Cutting a C₂₂H₁₄ anion with one pentagon, three hexagons and one heptagon into fragments: lower bounds in the extended Hubbard model

The neutral parent is C₂₂H₁₄, with the SMILES C1=CC=C2C3=CC=CC=C3C3=CC=C4C=CC=C4C3=C2C=C1. Its 22 carbons, numbered in that order, have one π orbital each, and the 26 bonds are 1–2–…–22, 1–22, 4–20, 5–10, 11–19 and 14–18. The Hamiltonian is H = −t Σ hᵢⱼ + U Σ nᵢ↑nᵢ↓ + V Σ (nᵢ − 1)(nⱼ − 1), where hᵢⱼ = Σσ (c†ᵢσ cⱼσ + h.c.) hops along a bond. Here t = 1, U = 4 and V = 1.5 on the bonds, so energies are in units of t.

We bound E₀, the lowest energy of this finite lattice model with 23 π electrons, using interacting pieces of at most seven atoms.

Bounds are rounded outwards (lower ones down, upper ones up, after a tiny safety margin that can shift even round values). Gaps and percentages come from the printed numbers.

From above, the best determinant found gives −13.326 and a matrix-product state of bond dimension 300 gives E₀ ≤ −15.872, with a hopping energy of −27.6. For a lower bound, put xᵢ = nᵢ − 1 and qᵢ = xᵢ²/2. Since Σxᵢ = 1, the on-site terms equal 4Σqᵢ + 2, and any multiple μ(Σxᵢ − 1) can be subtracted. If H is cut into pieces, E₀ is at least the sum of their lowest eigenvalues, each taken over all electron numbers N and spins S (Anderson's bound).

Start with the bonds. Each term is shared equally among those of the 26 pieces that contain it. Here μ = 3.6, which leaves a constant of 5.6. Like pieces share a row.

piece | how many | N, S | energy ≥
−h₁₂ + 2(q₁ + q₂) − 1.8(x₁ + x₂) + 1.5x₁x₂ | 10 | 3, 1/2 | −1.801
−h₃₄ + 2q₃ + (4/3)q₄ − 1.8x₃ − 1.2x₄ + 1.5x₃x₄ | 8 | 2, 0 | −2.000
−h₄₅ + (4/3)(q₄ + q₅) − 1.2(x₄ + x₅) + 1.5x₄x₅ | 8 | 2, 0 | −2.086

So E₀ ≥ 5.6 − 10×1.801 − 8×2.000 − 8×2.086 = −45.098.

The next table tunes the shares, then adds a free-electron piece that spans the whole graph (its minimum is −Σ|one-electron levels|), and then lets overlapping pieces trade terms Sᵢ·Sⱼ, xᵢxⱼ and longer hops that cancel in the sum. Each entry has its own tuned μ.

pieces | how many | atoms in each | equal | tuned | free piece | trades | gap/hopping energy | seconds
bonds | 26 | 2 | −44.78 | −44.11 | −25.85 | −25.85 | 36% | 8.0
stars (an atom and its neighbours) | 22 | 3–4 | −24.03 | −20.91 | −20.64 | −20.24 | 16% | 10
connected triples | 38 | 3 | −27.60 | −24.90 | −22.16 | −21.62 | 21% | 16
pentagons, hexagons and heptagons | 5 | 5–7 | −22.31 | −21.89 | −19.56 | −19.31 | 12% | 73
connected sets of four | 66 | 4 | −28.21 | −20.40 | −20.20 | −19.08 | 12% | 260
bonds with all their neighbours | 26 | 4–6 | −23.96 | −19.96 | −19.78 | −18.22 | 8.5% | 100

For the bonds with all their neighbours, the three steps remove 49%, 2% and 19% of the equal shares' gap. The connected sets of four end above the pentagons, hexagons and heptagons, although the latter have up to seven atoms.

Here is a whole certificate on the pentagons, hexagons and heptagons, with the shares from the column “free piece” rounded. Here μ = 1, which leaves a constant of 3. A piece's slack is its mean in the trial state less its bound.

piece | copies | N, S | energy ≥ | slack
−(h₁₂ + h₁,₂₂) − 0.9(h₂₃ + h₂₁,₂₂) − 0.6(h₃₄ + h₂₀,₂₁) − 0.5h₄,₂₀ + 4(q₁ + q₂ + q₃ + q₂₁ + q₂₂) + 2.7q₄ + 2.5q₂₀ − (x₁ + x₂ + x₂₁ + x₂₂) − 0.9x₃ − 0.6(x₄ + x₂₀) + 1.5(x₁x₂ + x₁x₂₂ + x₂x₃ + x₃x₄ + x₄x₂₀ + x₂₀x₂₁ + x₂₁x₂₂) | 1 | 7, 1/2 | −3.859 | 0.379
−0.1(h₄₅ + h₄,₂₀ + h₁₀,₁₁ + h₁₉,₂₀) − 0.3h₅,₁₀ − 0.2h₁₁,₁₉ + 1.3q₄ + 1.9(q₅ + q₁₀ + q₁₉) + 1.6q₁₁ + 1.5q₂₀ − 0.4(x₄ + x₅ + x₁₀ + x₁₁ + x₁₉ + x₂₀) + 1.5(x₄x₅ + x₁₀x₁₁ + x₁₉x₂₀) + 0.1x₅x₁₀ + 0.4x₁₁x₁₉ | 1 | 6, 0 | −0.540 | 0.857
−0.4(h₅₆ + h₉,₁₀) − 0.9(h₆₇ + h₈₉) − h₇₈ + 2.1(q₅ + q₁₀) + 4(q₆ + q₇ + q₈ + q₉) − 0.6(x₅ + x₁₀) − 0.9(x₆ + x₉) − (x₇ + x₈) + 1.5(x₅x₆ + x₆x₇ + x₇x₈ + x₈x₉ + x₉x₁₀) + 1.4x₅x₁₀ | 1 | 6, 0 | −2.635 | 0.323
−0.5(h₁₁,₁₂ + h₁₃,₁₄) − 0.1(h₁₁,₁₉ + h₁₈,₁₉) − 0.8h₁₂,₁₃ − 0.3h₁₄,₁₈ + 2.4q₁₁ + 4(q₁₂ + q₁₃) + 1.6q₁₄ + 1.9q₁₈ + 2.1q₁₉ − 0.6(x₁₁ + x₁₄ + x₁₈ + x₁₉) − (x₁₂ + x₁₃) + 1.5(x₁₁x₁₂ + x₁₂x₁₃ + x₁₃x₁₄ + x₁₈x₁₉) + 1.1x₁₁x₁₉ + 0.3x₁₄x₁₈ | 1 | 6, 0 | −1.580 | 0.630
−0.6h₁₄,₁₅ − 0.2h₁₄,₁₈ − 0.9(h₁₅,₁₆ + h₁₆,₁₇) − 0.5h₁₇,₁₈ + 2.4q₁₄ + 4(q₁₅ + q₁₆ + q₁₇) + 2.1q₁₈ − 0.3(x₁₄ + x₁₈) − (x₁₅ + x₁₆) − 0.9x₁₇ + 1.5(x₁₄x₁₅ + x₁₅x₁₆ + x₁₆x₁₇ + x₁₇x₁₈) + 1.2x₁₄x₁₈ | 1 | 5, 1/2 | −2.210 | 0.275
−0.1(h₂₃ + h₆₇ + h₈₉ + h₁₅,₁₆ + h₁₆,₁₇ + h₂₁,₂₂) − 0.4(h₃₄ + h₄,₂₀ + h₁₄,₁₅ + h₂₀,₂₁) − 0.9(h₄₅ + h₁₀,₁₁ + h₁₈,₁₉ + h₁₉,₂₀) − 0.6(h₅₆ + h₉,₁₀) − 0.7(h₅,₁₀ + h₁₁,₁₉) − 0.5(h₁₁,₁₂ + h₁₃,₁₄ + h₁₄,₁₈ + h₁₇,₁₈) − 0.2h₁₂,₁₃ − 0.1(x₃ + x₆ + x₉ + x₁₄ + x₁₇ + x₁₈) | 1 | free | −11.949 | 1.437

So E₀ ≥ 3 − 3.859 − 0.540 − 2.635 − 1.580 − 2.210 − 11.949 = −19.773. The slacks add up to 3.901, which is this certificate's gap, and 37% of that lies in the free piece. The best entry in the table of all the cuts gives −18.22 ≤ E₀ ≤ −15.872.